The mixture A₁₀B₂ in a two-dimensional trap, with Gaussian forces

Ten bosons A of mass 1 and two bosons B of mass 1 move in ℝ², each with p²/2m + ½mx² (ħ = ω = 1). A pair at distance r has V = −0.2 exp(−r²) for AA, V = −0.8 exp(−r²) for AB and V = −0.4 exp(−r²) for BB. E is the ground-state energy.

Bounds, including those on the pairs' levels, are rounded outwards (lower ones down, upper ones up). The gap and percentages come from the printed numbers.

The total mass is 10 + 2 = 12. Post's identity makes H − 1 a sum of pair terms ½wp² + ½kr² + V, with k = mm′/12 and w = (m + m′)²/(12mm′). Bazley's projection certifies their levels.
pair | number | k | w | √(wk) | first order | level ≥
AA | 45 | 1/12 | 1/3 | 0.1667 | 0.1667 − 0.0667 | 0.0922
AB | 20 | 1/12 | 1/3 | 0.1667 | 0.1667 − 0.2667 | −0.2095
BB | 1 | 1/12 | 1/3 | 0.1667 | 0.1667 − 0.1333 | 0.0032
So E ≥ 1 + 45 × 0.0922 − 20 × 0.2095 + 0.0032 = 0.9622.

The internal kinetic energy of A₁₀ and B₂ can be reshared, since any normalized mix of pᵢ − P/N, pⱼ − P′/N′ and two species' relative momentum is conjugate to r, with P and P′ their total momenta. A share s from N bosons of total mass M gives like pairs w = 4s/M, and n unlike pairs √w = Σ√(s(N − 1)²/Mn) + √((M + M′)²/12MM′n). A gives 0.64 (was 5/6) to AA and 0.36 (was 1/6) to AB; B gives 0.88 (was 5/6) to AB and 0.12 (was 1/6) to BB (0.36 s to optimize).
pair | w, rounded down | √(wk) | first order | level ≥
AA | 0.64 × 2/5 ≥ 0.25600 | 0.1461 | 0.1461 − 0.0727 | 0.0642
AB | [√(0.36 × 81/200) + √(0.88 × 1/40) + √(3/100)]² ≥ 0.49472 | 0.2030 | 0.2030 − 0.2328 | −0.1193
BB | 0.12 × 2 ≥ 0.24000 | 0.1414 | 0.1414 − 0.1483 | −0.0427
Now E ≥ 1 + 45 × 0.0642 − 20 × 0.1193 − 0.0427 = 1.4603.

From above take exp(−½Σar²), with a = 0.12 for AA, 0.2 for AB and 0.16 for BB. A pair has ⟨r²⟩ = R and ⟨exp(−r²)⟩ = (1 + R)^(−1), where R is its resistance in a network of conductances a. Modes within A have stiffness 10 × 0.12 + 2 × 0.2 = 1.6 and within B have stiffness 10 × 0.2 + 2 × 0.16 = 2.32. Energies are rounded up.
pair | R | (1/2)a(1/m + 1/m′) | (1/2)kR | ⟨V⟩ | all such pairs
AA | 2/1.6 ≈ 1.250 | 0.12000 | 0.05209 | −0.08888 | 3.74445
AB | (9/10)/1.6 + (1/2)/2.32 + 1/4.000 ≈ 1.028 | 0.20000 | 0.04284 | −0.39447 | −3.03260
BB | 2/2.32 ≈ 0.86207 | 0.16000 | 0.03592 | −0.21481 | −0.01889
With the centre of mass, E ≤ 1.6930.

So 1.4603 ≤ E ≤ 1.6930. The gap 0.2327 is 1.9% of the trial state's Σ|⟨V⟩| = 12.1, and resharing closed 68% of Post's. Gaussians of the unrounded widths overshoot the reshared levels by totals of 0.0634 for AA, 0.1658 for AB and 0.0030 for BB, leaving 0.0005 for the trial state's extra kinetic energy and rounding.

Changing only AB gives:
V for AB | A's share to AB | Post | reshared | upper
0.8 exp(−r²) | 0.076 | 11.728 | 11.893 | 13.123
−0.4 exp(−r²) | 0.23 | 5.216 | 5.276 | 5.419
−1.6 exp(−r²) | 0.539 | −9.252 | −7.181 | −6.860